Moments of a positive wave function for a sextic potential in five dimensions

(a) A particle in five dimensions has H = −∇² + V with V = r⁶ + 4r⁴ − 4r² (ħ²/2m = 1). E₀ is its lowest energy with angular momentum ℓ = 3. Enclose E₀ by the method of Handy and Bessis, with no trial state.
(b) As in (a), with V = r⁶ + 4r⁴ − 10r².

Bounds are rounded outwards (lower ones down, upper ones up). Gaps and percentages come from the rounded numbers as printed.

(a) Writing ψ = r³Yf(r), with Y a spherical harmonic, makes f a radial function in 11 dimensions, with ∇²f = f″ + 10f′/r and weight r¹⁰.

The lowest eigenfunction f is positive, so μₙ = (r²ⁿ e^(−r⁴/4 − r²), f) are moments of a positive measure; set μ₀ = 1. Moving H onto the test function gives Eμₙ = (H(r²ⁿ e^(−r⁴/4 − r²)), f), which fixes each next moment.

Eμ₀ = 22μ₀ + 5μ₁ gives μ₁ = (E − 22)/5. Now μ₁ ≥ 0, that is E ≥ 22.

Eμ₁ = −22μ₀ + 30μ₁ + 9μ₂ gives μ₂ = (E² − 52E + 770)/45. By Cauchy–Schwarz, μ₀μ₂ − μ₁² ≥ 0, that is −2E² + 68E − 253 ≥ 0. Its real zeros are near 4.25 and 29.7475. It is negative for E ≥ 29.75, so E₀ < 29.75.

Eμ₂ = −52μ₁ + 38μ₂ + 13μ₃ gives μ₃ = (E³ − 90E² + 3214E − 39556)/585. By Cauchy–Schwarz, μ₁μ₃ − μ₂² ≥ 0, that is −2E⁴ + 172E³ − 4213E² + 24332E + 62194 ≥ 0. Its real zeros are near −1.89, 12.2, 28.7299 and 47.0. It is negative on [22, 28.72], so E₀ > 28.72.

So 28.72 ≤ E₀ ≤ 29.75, a gap of 3.4% of the height above the bottom of the well (30.0). Numerically (uncertified) E₀ ≈ 29.140. On the same scale the lower bounds 22.00 and 28.72 miss it by 24% and 1.4%, and the upper by 2.0%.

(b) Eμ₀ = 22μ₀ − μ₁ gives μ₁ = 22 − E. Now μ₁ ≥ 0, that is E ≤ 22.

Eμ₁ = −22μ₀ + 30μ₁ + 3μ₂ gives μ₂ = (−E² + 52E − 638)/3. By Cauchy–Schwarz, μ₀μ₂ − μ₁² ≥ 0, that is −2E² + 92E − 1045 ≥ 0. Its real zeros are near 20.45049 and 25.5. It is negative for E ≤ 20.45, so E₀ > 20.45.

Eμ₂ = −52μ₁ + 38μ₂ + 7μ₃ gives μ₃ = (−E³ + 90E² − 2770E + 27676)/21. By Cauchy–Schwarz, μ₁μ₃ − μ₂² ≥ 0, that is −2E⁴ + 196E³ − 6805E² + 99308E − 511346 ≥ 0. Its real zeros are near 12.4, 20.50737, 25.3 and 39.8. It is negative on [20.508, 22], so E₀ < 20.508.

So 20.450 ≤ E₀ ≤ 20.508, a gap of 0.23% of the height above the bottom of the well (25.5). Numerically (uncertified) E₀ ≈ 20.4931. On the same scale the lower bound misses it by 0.17%, and the upper bounds 22.000 and 20.508 by 5.9% and 0.058%.